Is there a gap in a qubit chain with the moves 0011 ↔ 0101 ↔ 0110, 0100 ↔ 1000 and 1010 ↔ 1100?

Each site of an infinite chain has the states |0⟩, |1⟩, and H = Σhᵢ, where hᵢ acts on 4 consecutive sites as P₁ + P₂ + P₃ + P₄, with orthogonal projectors on
P₁: 2|0011⟩ − |0101⟩ + |0110⟩
P₂: |0100⟩ − 2|1000⟩
P₃: |1010⟩ − 3|1100⟩
P₄: the span of |0001⟩, |1001⟩
Bound Δ, the infimum of the positive spectrum over all finite defects and domain walls between zero-energy states.

All bounds are rounded outwards (lower ones down, upper ones up). The percentage width comes from the printed bounds, as does the percentage after “at least”, which is rounded down.

The moves conserve the count N(1). Up to period 3, the repeating patterns on which no term acts are 0 and 1.

Upper bounds. H maps a finite defect in such patterns only to other shapes and positions of it, and any positive level among these is at least Δ (z is the Bloch phase per step, tried at ±1). A search of hundreds of defects for low levels gave these examples:
- …000 1 000… only hops, in steps of 1. On it 5H = 10 − 2z − 2z⁻¹. At z = 1 this is 6/5.
- …111 00 111…, …111 010 111… and …111 0110 111… form a closed class, which travels in steps of 1. On it 30H = [[77,−9−10z⁻¹,10], [−9−10z,8,−5z], [10,−5z⁻¹,5]]. At z = −1 the lowest level is at most 0.01727, a root of 60x³ − 180x² + 61x − 1.

On 5 sites, h₁+h₂ splits the strings on which it acts into connected classes. Those with the lowest nonzero levels are:
00001 (and 2 more with this spectrum): 1
00011 00101 00110 01010 01100: [[50,−10,10,0,0], [−10,5,−5,0,0], [10,−5,25,−10,10], [0,0,−10,8,−14], [0,0,10,−14,32]]/30, characteristic polynomial x(45x⁴ − 180x³ + 223x² − 86x + 6), eigenvalues 0, 0.0888, 0.537, 1.46, 1.91
00100 01000 10000: [[1,−2,0], [−2,5,−2], [0,−2,4]]/5, eigenvalues 0, 3/5, 7/5
10011 10101 10110 11001: [[50,−10,10,0], [−10,8,−5,−9], [10,−5,5,0], [0,−9,0,57]]/30, characteristic polynomial 60x⁴ − 240x³ + 265x² − 50x + 1, eigenvalues 0.0227, 0.207, 1.79, 1.98
10100 11000: [[3,−7], [−7,17]]/10, characteristic polynomial 50x² − 100x + 1, eigenvalues (10 − 7√2)/10, (10 + 7√2)/10

On 7 sites, h₁+h₂+h₃+h₄ has these lowest classes:
0000001 (and 1 more with this spectrum): 1
the 14 strings connected to 0000011: eigenvalues 0.122, 0.505, 0.555, 1, …
0000100 0001000 0010000 0100000 1000000: [[6,−2,0,0,0], [−2,10,−2,0,0], [0,−2,5,−2,0], [0,0,−2,5,−2], [0,0,0,−2,4]]/5, characteristic polynomial (5x − 4)(125x⁴ − 650x³ + 1145x² − 784x + 160), eigenvalues 0.349, 4/5, 1.08, 1.49, …
the 30 strings connected to 0000111: eigenvalues 0.0617, 0.0752, 0.0830, 0.124, …
the 29 strings connected to 0001111: eigenvalues 0, 0.0144, 0.0234, 0.0379, 0.0820, …
0010010 0100010 1000010: [[6,−2,0], [−2,10,−2], [0,−2,9]]/5, eigenvalues 1, 8/5, 12/5
0011111 0101111 0110111: [[4,−2,2], [−2,1,−1], [2,−1,1]]/6, eigenvalues 0 (×2), 1
0111010 0111100 (and 1 more with this spectrum): [[1,−3], [−3,9]]/10, eigenvalues 0, 1
the 10 strings connected to 1001111: eigenvalues 0.0185, 0.0224, 0.0284, 0.186, …
1110100 1111000: [[3,−7], [−7,17]]/10, characteristic polynomial 50x² − 100x + 1, eigenvalues (10 − 7√2)/10, (10 + 7√2)/10

Lower bounds. Let εₘ be the least nonzero level of m consecutive terms with open ends. Terms more than 3 apart commute, so their products are ≥ 0, and ‖h‖ ≤ 1. Squaring the block and adding its translates, as Knabe did, then gives Δ ≥ (mεₘ − 3²)/(m − 3), which no length below makes positive. More flexibly, a semidefinite program makes Σᵢⱼhᵢhⱼ/(m − |i − j|) − γΣhᵢ/m + Y⊗1 − 1⊗Y ≥ 0 on the block, where Y acts on the excited states of m − 1 terms, within each class of strings that they connect. Over all translates Y cancels and only distant products are missing, so H² ≥ γH and Δ ≥ γ.
m | largest matrix | εₘ ≥ | in the class of | unknowns in Y | γ | seconds
4 | 30 | 0.0100 | 1110100 | 211 | fails (≈ −0.15) | 0.1
5 | 66 | 0.0100 | 01110100 | 1082 | 0.0130 | 0.9
6 | 126 | 0.0100 | 011110100 | 4984 | 0.01646 | 27
7 | 250 | 0.0100 | 0000011111 | – | not run | 0.1

What mattered at m = 5. Each version of that inequality is limited by a worst block state (uncertified), whose products at distance 0, 1, … add up to about the best γ, in units of its energy. With Y = 0 it has 13, 33, 12, 41, 1% of its energy on successive terms, whereas Y forces equal shares.
version | % of its energy in the leading parts of h | products by distance | γ
Y = 0 | P₁: 63, P₃: 32, P₄: 5, the rest: <1 | 1.000, −0.058, −1.032, −0.448, ≈0 | none
no products beyond distance 3 | P₄: 49, P₃: 35, P₁: 16, the rest: <1 | 1.0000, −0.9975, 0.0479, −0.0376 | 0.0128
full | P₄: 49, P₃: 35, P₁: 16, the rest: <1 | 1.0000, −1.0015, 0.0516, −0.0371, ≈0 | 0.0130

So 0.01646 ≤ Δ ≤ 0.01727, a width of 4.7% of the upper bound. The level ε₇ ≤ 0.0101, with ≈0, ≈0, ≈0, ≈0, ≈0, 50, 50% of its energy on successive terms (averaged over its degenerate states), lies at least 38% below Δ: the ends put it inside the bulk gap.